Proving Temple's hypothesis for ¹Σ⁺, ³Σ⁺, ³Π and ¹Π in LiHe³⁺ at R = 0.6 bohr

Two electrons move in the continuum around fixed nuclei: Li and He are a distance R apart, where R = 0.6. In atomic units Ĥ = h₁ + h₂ + 1/r₁₂, with h = −∇²/2 − 3/r_Li − 2/r_He. Energies omit the nuclear repulsion, 6/0.6 = 10. The point group is C∞v, of whose rotations about the z axis only multiples of 45° are used to sort the states. In each of the sectors ¹Σ⁺ (totally symmetric), ³Σ⁺, ³Π (transforming like x) and ¹Π, the levels are E₀ ≤ E₁ ≤ …, with each multiplet counted once. How much repulsion must a bound on E₁ keep for Temple's inequality to bound E₀?

Bounds are rounded outwards (lower ones and ρ down, upper ones up). Gaps and widths come from the printed numbers, and the gaps are rounded up.

For a normalized ψ of K symmetrized correlated Gaussians, λ = ⟨Ĥ⟩ is an upper bound and r = (Ĥ − λ)ψ is the residual. If λ < ρ ≤ E₁, then (Ĥ − E₀)(Ĥ − ρ) ≥ 0, which gives Temple's E₀ ≥ λ − ‖r‖²/(ρ − λ). Even with half its kinetic energy, h is certified to stay above −12.7. So with T the electrons' kinetic energy and any s > 0, Ĥ + c ≥ (T + s)/2 for c = 25.4 + s/2. Dividing the product by Ĥ + c discounts the residual's short wavelengths, and gives the weighted bound E₀ ≥ λ − μ(ρ + c)/(ρ − λ) for a certified μ ≥ 2⟨r|(T + s)⁻¹|r⟩. Both norms are rounded up far enough to cover the rounding of λ.

The states of h below −0.63 are counted by the eigenvalues above 1 of its Birman–Schwinger kernel. Expanding that in 1300 Sturmians, with a bound on the rest, shows that eigenvalue number 31 is at most 0.922, so there are only 30: 10×σ + 6×π + 3×δ + φ. Gaussian orbitals |i⟩ approximate those, and 3×π + 3×σ + δ more, marked °, allow for correlation. Bounds on their residuals prove h ≥ Σ eᵢ|i⟩⟨i| − 0.63(1 − P), where P projects on all 41. These are the main ones used below, with their radius about the centre of charge, their mean inverse distance from each kind of centre (which shows where they sit) and their e:

orbital | √⟨r²⟩ | ⟨1/r_Li⟩ | ⟨1/r_He⟩ | e
1σ | 0.526 | 2.99 | 2.09 | −8.038
2σ | 0.916 | 1.59 | 1.86 | −3.826
1π | 1.22 | 1.07 | 1.02 | −2.836
3σ | 1.63 | 0.93 | 0.80 | −2.464
4σ | 2.4 | 0.62 | 0.68 | −1.552
2π | 2.2 | 0.57 | 0.57 | −1.406
3π | 2.9 | 0.50 | 0.49 | −1.303
6σ | 3.4 | 0.45 | 0.41 | −1.182
7σ | 4.5 | 0.34 | 0.36 | −0.845
4π | 4.5 | 0.32 | 0.32 | −0.788
10σ | 5.7 | 0.27 | 0.25 | −0.691
7π° | 3.2 | 0.67 | 0.63 | −0.246
11σ° | 1.9 | 1.83 | 2.71 | 0.012
8π° | 1.8 | 1.22 | 1.37 | 0.079
12σ° | 1.6 | 1.67 | 1.63 | 0.182
13σ° | 1.9 | 2.82 | 1.29 | 0.366
9π° | 0.93 | 2.26 | 1.60 | 3.616

Without repulsion a configuration has its bare energy, the sum of its e. A state with an electron outside P is only known to lie above −8.038 − 0.63 = −8.668, a ceiling on every bound from these orbitals. Bazley's projection restores part of the repulsion: by Cauchy–Schwarz, 1/r₁₂ is at least the operator that is (Q r₁₂ Q)⁻¹ on a set Q of configurations and 0 elsewhere, so that replacement lowers every level. A bound is set either by an eigenvalue of the matrix inside Q or by something left outside. Q starts from the lowest two configurations. Each later step adds the lowest one outside if that holds the bound down, and otherwise the one that gains most at that step. The first few give a certificate: with their bare energies D on a diagonal and a rounded matrix M ≥ Q r₁₂ Q, completing squares in D + M⁻¹ − x leaves as many negative ones as there are eigenvalues below x. That is done with the exact M⁻¹ and shown rounded, without terms under 0.0005, and rounding M and x can leave it a little below the table's row for the same configurations. The conclusions use each table's last row, and not these short certificates. Each table also shows how far below λ the two bounds on E₀ fall with that ρ, rounded up.

¹Σ⁺ has 13·14/2 (σ⊗σ) + 9·10/2 (π⊗π) + 4·5/2 (δ⊗δ) + 1·2/2 (φ⊗φ) = 147 configurations. With K = 256 (21 s), λ = −14.19224882, ‖r‖² = 0.361, s = 5, c = 27.9 and μ = 1.35×10⁻⁶.

added to Q | its bare energy | ρ set by | ρ | ρ − λ | Temple gap | weighted gap
nothing |  | 1σ 2σ | −11.864 | 2.32824882 | 0.156 | 0.00000930
(1σ)² | −8.038 − 8.038 = −16.076 | 1σ 2σ | −11.864 | 2.32824882 | 0.156 | 0.00000930
1σ 2σ | −8.038 − 3.826 = −11.864 | Q's matrix | −10.690 | 3.50224882 | 0.104 | 0.00000664
1σ 4σ | −8.038 − 1.552 = −9.590 | Q's matrix | −10.653 | 3.53924882 | 0.102 | 0.00000658
1σ 11σ° | −8.038 + 0.012 = −8.026 | Q's matrix | −10.609 | 3.58324882 | 0.101 | 0.00000652
1σ 7σ | −8.038 − 0.845 = −8.883 | Q's matrix | −10.579 | 3.61324882 | 0.100 | 0.00000648
2σ 12σ° | −3.826 + 0.182 = −3.644 | Q's matrix | −10.570 | 3.62224882 | 0.0997 | 0.00000646
all 147 |  | Q's matrix | −10.496 | 3.69624882 | 0.0977 | 0.00000636

Dropping the repulsion already gives ρ > λ. For the first three, with x = −10.655:

rows of M | rows of M⁻¹, to four decimals | diagonal of D + M⁻¹ − x
0.667  −0.061  −0.017 | 1.5105  0.1157  0.0255 | −3.9105
−0.061  0.860  −0.287 | 0.1157  1.2220  0.1529 | 0.0130
−0.017  −0.287  2.307 | 0.0255  0.1529  0.4527 | 1.5177

The quadratic form is about −3.911(v₁ − 0.030v₂ − 0.007v₃)² + 1.518(v₃ + 0.101v₂)² + 0.0009v₂². Outside Q nothing is below 1σ 3σ at −10.502, so E₁ ≥ −10.655, against the table's −10.653.

³Σ⁺ has 13·12/2 (σ⊗σ) + 9·8/2 (π⊗π) + 4·3/2 (δ⊗δ) = 120 configurations. With K = 256 (22 s), λ = −10.813779, ‖r‖² = 0.403, s = 5, c = 27.9 and μ = 6.14×10⁻⁶.

added to Q | its bare energy | ρ set by | ρ | ρ − λ | Temple gap | weighted gap
nothing |  | 1σ 3σ | −10.502 | 0.311779 | 1.30 | 0.000343
1σ 2σ | −8.038 − 3.826 = −11.864 | 1σ 3σ | −10.502 | 0.311779 | 1.30 | 0.000343
1σ 3σ | −8.038 − 2.464 = −10.502 | Q's matrix | −9.877 | 0.936779 | 0.431 | 0.000119
1σ 6σ | −8.038 − 1.182 = −9.220 | Q's matrix | −9.861 | 0.952779 | 0.423 | 0.000117
1σ 13σ° | −8.038 + 0.366 = −7.672 | Q's matrix | −9.847 | 0.966779 | 0.417 | 0.000115
1σ 10σ | −8.038 − 0.691 = −8.729 | Q's matrix | −9.837 | 0.976779 | 0.413 | 0.000114
1π 9π° | −2.836 + 3.616 = 0.780 | Q's matrix | −9.833 | 0.980779 | 0.411 | 0.000114
all 120 |  | Q's matrix | −9.816 | 0.997779 | 0.404 | 0.000112

Dropping the repulsion already gives ρ > λ. For the first three, with x = −9.862:

rows of M | rows of M⁻¹, to four decimals | diagonal of D + M⁻¹ − x
1.084  −0.031  −0.007 | 0.9231  0.0191  0.0046 | −1.0789
−0.031  1.600  −0.428 | 0.0191  0.6486  0.0867 | 0.0086
−0.007  −0.428  3.202 | 0.0046  0.0867  0.3239 | 0.9659

The quadratic form is about −1.079(v₁ − 0.018v₂ − 0.004v₃)² + 0.966(v₃ + 0.090v₂)² + 0.0011v₂². Outside Q nothing is below 1σ 4σ at −9.590, so E₁ ≥ −9.862, against the table's −9.861.

³Π has 13·9 (σ⊗π) + 9·4 (π⊗δ) + 4·1 (δ⊗φ) = 157 configurations. With K = 256 (33 s), λ = −9.988701, ‖r‖² = 0.388, s = 5, c = 27.9 and μ = 1.41×10⁻⁵. This ψ also reaches ³Φ, which Bazley's bound puts above −8.668.

added to Q | its bare energy | ρ set by | ρ | ρ − λ | Temple gap | weighted gap
nothing |  | 1σ 2π | −9.444 | 0.544701 | 0.713 | 0.000478
1σ 1π | −8.038 − 2.836 = −10.874 | 1σ 2π | −9.444 | 0.544701 | 0.713 | 0.000478
1σ 2π | −8.038 − 1.406 = −9.444 | 1σ 3π | −9.341 | 0.647701 | 0.600 | 0.000405
1σ 3π | −8.038 − 1.303 = −9.341 | Q's matrix | −8.975 | 1.013701 | 0.383 | 0.000264
1σ 4π | −8.038 − 0.788 = −8.826 | Q's matrix | −8.966 | 1.022701 | 0.380 | 0.000262
1σ 8π° | −8.038 + 0.079 = −7.959 | Q's matrix | −8.959 | 1.029701 | 0.377 | 0.000260
1σ 7π° | −8.038 − 0.246 = −8.284 | Q's matrix | −8.955 | 1.033701 | 0.376 | 0.000259
all 157 |  | Q's matrix | −8.948 | 1.040701 | 0.373 | 0.000257

Dropping the repulsion already gives ρ > λ. For the first three, with x = −8.975:

rows of M | rows of M⁻¹, to four decimals | diagonal of D + M⁻¹ − x
1.275  −0.037  −0.338 | 0.8113  0.0123  0.1003 | −1.0877
−0.037  2.127  0.039 | 0.0123  0.4705  −0.0052 | 0.0015
−0.338  0.039  2.728 | 0.1003  −0.0052  0.3791 | 0.0131

The quadratic form is about −1.088(v₁ − 0.011v₂ − 0.092v₃)² + 0.0223(v₃ − 0.182v₂)² + 0.0009v₂². Outside Q nothing is below 1σ 4π at −8.826, so E₁ ≥ −8.975.

¹Π has 13·9 (σ⊗π) + 9·4 (π⊗δ) + 4·1 (δ⊗φ) = 157 configurations. With K = 256 (29 s), λ = −9.861219, ‖r‖² = 0.347, s = 5, c = 27.9 and μ = 1.56×10⁻⁵. This ψ also reaches ¹Φ, which Bazley's bound puts above −8.668.

added to Q | its bare energy | ρ set by | ρ | ρ − λ | Temple gap | weighted gap
nothing |  | 1σ 2π | −9.444 | 0.417219 | 0.832 | 0.000691
1σ 1π | −8.038 − 2.836 = −10.874 | 1σ 2π | −9.444 | 0.417219 | 0.832 | 0.000691
1σ 2π | −8.038 − 1.406 = −9.444 | 1σ 3π | −9.341 | 0.520219 | 0.668 | 0.000557
1σ 3π | −8.038 − 1.303 = −9.341 | Q's matrix | −8.973 | 0.888219 | 0.391 | 0.000333
1σ 4π | −8.038 − 0.788 = −8.826 | Q's matrix | −8.964 | 0.897219 | 0.387 | 0.000330
1σ 8π° | −8.038 + 0.079 = −7.959 | Q's matrix | −8.954 | 0.907219 | 0.383 | 0.000326
2σ 1π | −3.826 − 2.836 = −6.662 | Q's matrix | −8.951 | 0.910219 | 0.382 | 0.000325
all 157 |  | Q's matrix | −8.946 | 0.915219 | 0.380 | 0.000324

Dropping the repulsion already gives ρ > λ. For the first three, with x = −8.974:

rows of M | rows of M⁻¹, to four decimals | diagonal of D + M⁻¹ − x
1.160  −0.043  −0.382 | 0.9046  0.0161  0.1273 | −0.9954
−0.043  2.125  0.037 | 0.0161  0.4710  −0.0042 | 0.0010
−0.382  0.037  2.710 | 0.1273  −0.0042  0.3870 | 0.0200

The quadratic form is about −0.995(v₁ − 0.016v₂ − 0.128v₃)² + 0.0363(v₃ − 0.058v₂)² + 0.0011v₂². Outside Q nothing is below 1σ 4π at −8.826, so E₁ ≥ −8.974, against the table's −8.973.

Below, E₀ is enclosed by λ and the smallest gap. Separate Ritz calculations bound E₁ from above. The width of E₀'s enclosure is given relative to the ionization energy (the ion's ground energy, from a separate trial function, less this level's upper bound: −8.036 + 14.192 = 6.156 for ¹Σ⁺, −8.036 + 10.813 = 2.777 for ³Σ⁺, −8.036 + 9.988 = 1.952 for ³Π, −8.036 + 9.861 = 1.825 for ¹Π).

sector | leading configurations of E₀ → E₁ (uncertified) | E₀ | width | E₁ | E₁ − E₀
¹Σ⁺ | (1σ)² (98%) → 1σ 2σ (93%) | [−14.19225518, −14.19224882] | 0.00010% | [−10.496, −10.408] | [3.696, 3.785]
³Σ⁺ | 1σ 2σ (98%) → 1σ 3σ (97%) | [−10.813891, −10.813779] | 0.0040% | [−9.816, −9.807] | [0.997, 1.007]
³Π | 1σ 1π (97%) → 1σ 2π (90%) | [−9.988958, −9.988701] | 0.013% | [−8.948, −8.931] | [1.040, 1.058]
¹Π | 1σ 1π (93%) → 1σ 2π (90%) | [−9.861543, −9.861219] | 0.018% | [−8.946, −8.927] | [0.915, 0.935]

The second Ritz value of ψ's Gaussians, −10.390 in ¹Σ⁺, −9.805 in ³Σ⁺, −8.892 in ³Π and −8.866 in ¹Π, is above E₁ and would be a false ρ. The lowest triplet is ³Σ⁺, as the same methods give ³Π ≥ −9.988958, ³Δ ≥ −8.920 and at least −8.668 in every other sector.